Density-matrix bounds for CPO⁻ as the orbital space grows

The model geometry is linear, with these bond lengths in Å: C–P 1.60; P–O 1.53. H(M) is the Coulomb Hamiltonian of 10 electrons in the 5 highest filled orbitals of restricted Hartree–Fock/def2-SVP and the first M − 5 of their MP2 natural virtual orbitals, with 10 inner orbitals (8 a₁, 1 b₁, 1 b₂) kept full. This finite model is defined by its integrals in double precision, and its lower bounds say nothing about the continuum.

Orbitals (C2v labels; main atomic weights; outer means beyond the valence shells):
1 (b₁), 2 (b₂): π(P–O); O 2p 75%, P 3p 22%
3 (a₁): σ on C; C 2p 45%, C 2s 33%
4 (b₁), 5 (b₂): mixed π; C 2p 48%, P 3p 33%
6 (b₁), 7 (b₂): π*(C–P); C 2p 48%, P 3p 44%
8 (a₁): σ*(C–P, P–O); P 3s 32%, C 2p 31%, non-valence 17%
9 (b₁), 10 (b₂): outer O pπ
11 (a₁): outer σ

E(M) is its lowest singlet eigenvalue, in millihartree (mEh) from the Hartree–Fock determinant Φ, at −453.1114 hartree. How tight are the lower bounds at M = 7, 8, 10 and 11, and does a bound for one space hold in the next?

Energy bounds are rounded outwards (lower ones down, upper ones up), and the tabulated MP2, CCSD and CCSD(T) energies towards E. The gaps and percentages that follow come from the printed numbers.

⟨H⟩ is linear in the one- and two-electron density matrices (the moments), so its minimum under conditions that every state obeys is a lower bound, here certified in interval arithmetic. The minimizing moments are called the optimum. With annihilators a, occupations n = a†a and their total N, ⟨B†B⟩ ≥ 0 for any linear combination B of monomials aa (D), a†a† (Q) or a†a (G). For aaa (T1) or a†aa (T2), the three-electron terms cancel in ⟨B†B + BB†⟩ ≥ 0. The moments are spin-invariant, and obey the sum rules ⟨X(N − 10)⟩ = ⟨XS_z⟩ = 0 for X = 1 or a†a.

The MP2 occupations of orbitals 6 to 11 are 0.072, 0.072, 0.043, 0.012, 0.012, 0.0055. Full CI gives the trial states Ψ, which are numerically exact.
M | determinants | totally symmetric singlet functions | distinct moments | E ≤
7 | C(7,5)² = 441 | 69 | 239 | −66.564
8 | C(8,5)² = 3,136 | 326 | 337 | −103.711
10 | C(10,5)² = 63,504 | 5,068 | 806 | −152.903
11 | C(11,5)² = 213,444 | 15,512 | 1,081 | −161.111

Lower bounds, each with its gap over the correlation energy −E(M) and its seconds:
M | DQ | DQG | DQG+T1 | DQG+T1+T2
7 | −219.7 (230%, 0.03) | −69.04 (3.7%, 0.07) | −68.72 (3.2%, 0.1) | −66.966 (0.60%, 0.8)
8 | −664 (540%, 0.05) | −114.03 (9.9%, 0.1) | −109.84 (5.9%, 0.2) | −104.545 (0.80%, 1.5)
10 | −1888 (1135%, 0.4) | −171.03 (12%, 0.6) | −162.21 (6.1%, 1.3) | −154.139 (0.81%, 13)
11 | −2072 (1186%, 0.6) | −184.6 (15%, 1) | −174.50 (8.3%, 2.6) | −162.446 (0.83%, 31)

At M = 7 (moments are uncertified), the DQG optimum violates T1, for example on orbitals 1 [π(P–O)], 3 [σ on C], 4 [mixed π] and 6 [π*(C–P)]. Take B₁ = a₄↑a₃↓a₃↑, B₂ = a₄↑a₁↓a₁↑ and B₃ = a₆↓a₆↑a₄↑ (braces are anticommutators).
rounded mean of | Ψ | DQG
{B₁†, B₁} = n₃↑n₃↓n₄↑ + (1−n₃↑)(1−n₃↓)(1−n₄↑) = 1 − n₃↑ − n₃↓ − n₄↑ + n₃↑n₃↓ + n₃↑n₄↑ + n₃↓n₄↑ | 0.9657 | 0.9639
{B₂†, B₂} = n₁↑n₁↓n₄↑ + (1−n₁↑)(1−n₁↓)(1−n₄↑) | 0.9641 | 0.9614
{B₃†, B₃} = n₄↑n₆↑n₆↓ + (1−n₄↑)(1−n₆↑)(1−n₆↓) | 0.0044 | 0.0035
{B₁†, B₂} = [n₄↑ + (1−n₄↑)]a†₃↑a†₃↓a₁↓a₁↑ = a†₃↑a†₃↓a₁↓a₁↑ | 0.0017 | 0.0022
{B₁†, B₃} = [n₄↑ + (1−n₄↑)]a†₃↑a†₃↓a₆↓a₆↑ = a†₃↑a†₃↓a₆↓a₆↑ | −0.0461 | −0.0486
{B₂†, B₃} = [n₄↑ + (1−n₄↑)]a†₁↑a†₁↓a₆↓a₆↑ = a†₁↑a†₁↓a₆↓a₆↑ | −0.0347 | −0.0392
For B = B₁ + B₂ + 19B₃, the last column gives ⟨B†B + BB†⟩ = 0.9639 + 0.9614 + 361×0.0035 + 2×0.0022 − 38×0.0486 − 38×0.0392 = −0.1432, against 0.4512 in Ψ. Alone, this 3×3 block gains next to nothing.

At M = 7, the DQG optimum violates T2, for example on orbitals 4, 5 [mixed π] and 7 [π*(C–P)]. Take B₁ = a†₄↓a₇↓a₅↑ and B₂ = a†₄↑a₇↑a₅↑.
rounded mean of | Ψ | DQG
{B₁†, B₁} = (1−n₄↓)n₅↑n₇↓ + n₄↓(1−n₅↑)(1−n₇↓) = n₄↓ − n₄↓n₅↑ − n₄↓n₇↓ + n₅↑n₇↓ | 0.0086 | 0.0058
{B₂†, B₂} = (1−n₄↑)n₅↑n₇↑ + n₄↑(1−n₅↑)(1−n₇↑) | 0.0019 | 0.0018
{B₁†, B₂} = −[n₅↑ + (1−n₅↑)]a†₄↑a†₇↓a₇↑a₄↓ = −a†₄↑a†₇↓a₇↑a₄↓ | −0.0030 | −0.0052
In the last column the cross term's size exceeds the Cauchy–Schwarz limit √(0.0058×0.0018) = 0.0032. For B = B₁ + B₂, ⟨B†B + BB†⟩ = 0.0058 + 0.0018 − 2×0.0052 = −0.0028, against 0.0045 in Ψ. Alone, this 2×2 block gives E ≥ −69.01, closing 1.2% of the gap.

At M = 8, the DQG optimum violates T1, for example on orbitals 3 [σ on C], 6, 7 [π*(C–P)] and 8 [σ*(C–P, P–O)]. Take B₁ = a₈↑a₇↓a₇↑, B₂ = a₈↑a₆↓a₆↑ and B₃ = a₈↑a₃↓a₃↑.
rounded mean of | Ψ | DQG
{B₁†, B₁} = n₇↑n₇↓n₈↑ + (1−n₇↑)(1−n₇↓)(1−n₈↑) = 1 − n₇↑ − n₇↓ − n₈↑ + n₇↑n₇↓ + n₇↑n₈↑ + n₇↓n₈↑ | 0.927 | 0.931
{B₂†, B₂} = n₆↑n₆↓n₈↑ + (1−n₆↑)(1−n₆↓)(1−n₈↑) | 0.927 | 0.931
{B₃†, B₃} = n₃↑n₃↓n₈↑ + (1−n₃↑)(1−n₃↓)(1−n₈↑) | 0.006 | 0.008
{B₁†, B₂} = [n₈↑ + (1−n₈↑)]a†₇↑a†₇↓a₆↓a₆↑ = a†₇↑a†₇↓a₆↓a₆↑ | 0.005 | 0.002
{B₁†, B₃} = [n₈↑ + (1−n₈↑)]a†₇↑a†₇↓a₃↓a₃↑ = a†₇↑a†₇↓a₃↓a₃↑ | −0.044 | −0.079
{B₂†, B₃} = [n₈↑ + (1−n₈↑)]a†₆↑a†₆↓a₃↓a₃↑ = a†₆↑a†₆↓a₃↓a₃↑ | −0.044 | −0.079
For B = B₁ + B₂ + 9B₃, the last column gives ⟨B†B + BB†⟩ = 0.931 + 0.931 + 81×0.008 + 2×0.002 − 18×0.079 − 18×0.079 = −0.330, against 0.766 in Ψ. Alone, this 3×3 block gives E ≥ −113.90, closing 1.3% of the gap.

At M = 8, the DQG optimum violates T2, for example on orbitals 3 [σ on C], 4 [mixed π], 6 [π*(C–P)] and 8 [σ*(C–P, P–O)]. Take B₁ = a†₃↓a₆↑a₃↑ and B₂ = a†₄↓a₈↑a₃↑.
rounded mean of | Ψ | DQG
{B₁†, B₁} = n₃↑(1−n₃↓)n₆↑ + (1−n₃↑)n₃↓(1−n₆↑) = n₃↓ − n₃↑n₃↓ + n₃↑n₆↑ − n₃↓n₆↑ | 0.0185 | 0.0137
{B₂†, B₂} = n₃↑(1−n₄↓)n₈↑ + (1−n₃↑)n₄↓(1−n₈↑) | 0.0054 | 0.0011
{B₁†, B₂} = −[n₃↑ + (1−n₃↑)]a†₄↓a†₆↑a₈↑a₃↓ = −a†₄↓a†₆↑a₈↑a₃↓ | −0.0045 | −0.0084
In the last column the cross term's size exceeds the Cauchy–Schwarz limit √(0.0137×0.0011) = 0.0039. For B = B₁ + 2B₂, ⟨B†B + BB†⟩ = 0.0137 + 4×0.0011 − 4×0.0084 = −0.0155, against 0.0221 in Ψ. Alone, this 2×2 block gives E ≥ −113.99, closing 0.4% of the gap.

The best bounds enclose the fall in E at each step. The last two columns name the first trial state that lies below the smaller space's lower bound.
step | at least | at most | undercuts DQG | undercuts DQ
7 → 8 | −66.966 − (−103.711) = 36.745 | −66.564 − (−104.545) = 37.981 | M = 8 | none here
8 → 10 | −104.545 − (−152.903) = 48.358 | −103.711 − (−154.139) = 50.428 | M = 10 | none here
10 → 11 | −154.139 − (−161.111) = 6.972 | −152.903 − (−162.446) = 9.543 | none here | none here
So a bound does not carry over: the best one for M = 7, 8 or 10 is provably false in the next space.

Floating-point approximations, and the side of E(M) on which the bounds put them:
M | MP2 | CCSD | CCSD(T)
7 | −55.8 above | −64.1 above | −66.04 above
8 | −98.5 above | −99.3 above | −102.37 above
10 | −139.2 above | −147.9 above | −151.11 above
11 | −145.4 above | −155.3 above | −159.29 above
With all 31 virtual orbitals, MP2 gives −239.9.